Spectral gap of a quantum graph with 13 vertices and 17 wires

The wires are CD, DG, EF, FG, HJ of length 1; AB, AC, AD, BE, BK, CI, DE, FL, GH, HI, IJ, JM of length 2. The Hamiltonian is −d²/dx², with ψ continuous and outgoing slopes that add up to zero at each vertex, so λ₁ = 0. Bound the gap λ₂. How far does it fall when a wire is cut at its midpoint?

Bounds are rounded outwards (lower ones down, upper ones up). Percentages and ratios come from the printed bounds.

Cutting BK, FL or JM disconnects the graph, so rearrangement compares it only with an interval of the same length 29 (Nicaise): λ₂ ≥ π²/841 ≥ 0.0117.

From above, take ψ linear on each wire, with A = −4, B = −8, C = 0, D = −2, E = −5, F = −3, G = −1, H = 7, I = 7, J = 10, K = −10, L = −4, M = 12.

wire | ℓ | ∫ψ′² | ∫ψ | ∫ψ²
AB | 2 | 8 | −12 | 224/3
AC | 2 | 8 | −4 | 32/3
AD | 2 | 2 | −6 | 56/3
BE | 2 | 9/2 | −13 | 86
BK | 2 | 2 | −18 | 488/3
CD | 1 | 4 | −1 | 4/3
CI | 2 | 49/2 | 7 | 98/3
DE | 2 | 9/2 | −7 | 26
DG | 1 | 1 | −3/2 | 7/3
EF | 1 | 4 | −4 | 49/3
FG | 1 | 4 | −2 | 13/3
FL | 2 | 1/2 | −7 | 74/3
GH | 2 | 32 | 6 | 86/3
HI | 2 | 0 | 14 | 98
HJ | 1 | 9 | 17/2 | 73
IJ | 2 | 9/2 | 17 | 146
JM | 2 | 2 | 22 | 728/3
all | 29 | 229/2 | −1 | 3146/3

With its mean removed, λ₂ ≤ (229/2)/(3146/3 − (−1)²/29) = 19923/182462 ≤ 0.1092.

On all such functions, ∫ψ′² − 0.105∫ψ² has the diagonal (1.29, 1.29, 1.825, 2.79, 1.825, 2.36, 2.36, 1.825, 1.29, 1.825, 0.43, 0.43, 0.43) and the off-diagonals −1.0175 for ℓ = 1 and −0.535 for ℓ = 2. Of its pivots 1.29, 1.07, 1.56, 1.46, 1.18, 1.48, −0.018, 17.9, 4.41, 1.70, 0.267, 0.326, 0.018, one is negative, so these functions' gap exceeds 0.105. The rest of a general ψ vanishes at the vertices, adds its energy without a cross term, and costs at least π²/4. By Cauchy–Schwarz, 1/λ₂ ≤ 1/0.105 + 4/π², so λ₂ ≥ 0.1007. Dividing the wires into equal elements, the same two arguments give:

length | nodes | lower | upper | width/upper | time
1 | 25 | 0.1040 | 0.1052 | 1.1% | 1 ms
1/2 | 54 | 0.10421 | 0.10449 | 0.27% | 3 ms
1/4 | 112 | 0.104249 | 0.104319 | 0.067% | 8 ms
1/8 | 228 | 0.104259 | 0.104277 | 0.017% | 30 ms

On a wire of length ℓ, a solution of energy k² is fixed by its end values, which allows an exact count. The number of levels below k² is Σ⌊kℓ/π⌋ plus the number of negative Gaussian pivots of the vertex matrix with diagonal Σ cot kℓ and off-diagonals −1/sin kℓ.

Here every kℓ is below π, so only the pivots count.

k | pivots, A to M | count
0.32289 | 3.98, 3.29, 4.80, 4.47, 3.59, 4.54, −0.260, 16.3, 11.0, 5.00, 0.796, 0.993, 9.5×10⁻⁵ | 1
0.3229 | 3.98, 3.29, 4.80, 4.47, 3.59, 4.54, −0.260, 16.2, 11.0, 5.00, 0.796, 0.993, −5.4×10⁻⁵ | 2

The count alone gives 0.1042579 ≤ λ₂ ≤ 0.1042645, and its lower bound is 8.9 times the first one. The elements' best lower bound is sharper, so in all 0.104259 ≤ λ₂ ≤ 0.1042645.

A cut only removes a constraint, so it cannot raise λ₂. The same count is repeated for each wire that lies on a loop.

cut | trial ψ at its vertices | new λ₂ ≥ | new λ₂ ≤ | change of midpoint
GH | −1, 7 | 0.048735 | 0.048736 | −53%
CI | 0, 7 | 0.052258 | 0.052259 | −50%
AB | −4, −8 | 0.076732 | 0.076733 | −26%
AC | −4, 0 | 0.088336 | 0.088338 | −15%
BE | −8, −5 | 0.076396 | 0.076397 | −27%
DE | −2, −5 | 0.096741 | 0.096742 | −7.2%
HJ | 7, 10 | 0.078476 | 0.078477 | −25%
IJ | 7, 10 | 0.094305 | 0.094306 | −9.5%
AD | −4, −2 | 0.098693 | 0.098694 | −5.3%
CD | 0, −2 | 0.093578 | 0.093580 | −10%
EF | −5, −3 | 0.089726 | 0.089727 | −14%
FG | −3, −1 | 0.075880 | 0.075881 | −27%
DG | −2, −1 | 0.095436 | 0.095437 | −8.5%
HI | 7, 7 | 0.10412 | 0.10413 | −0.13%

Among these, the largest fall is 53%, for GH.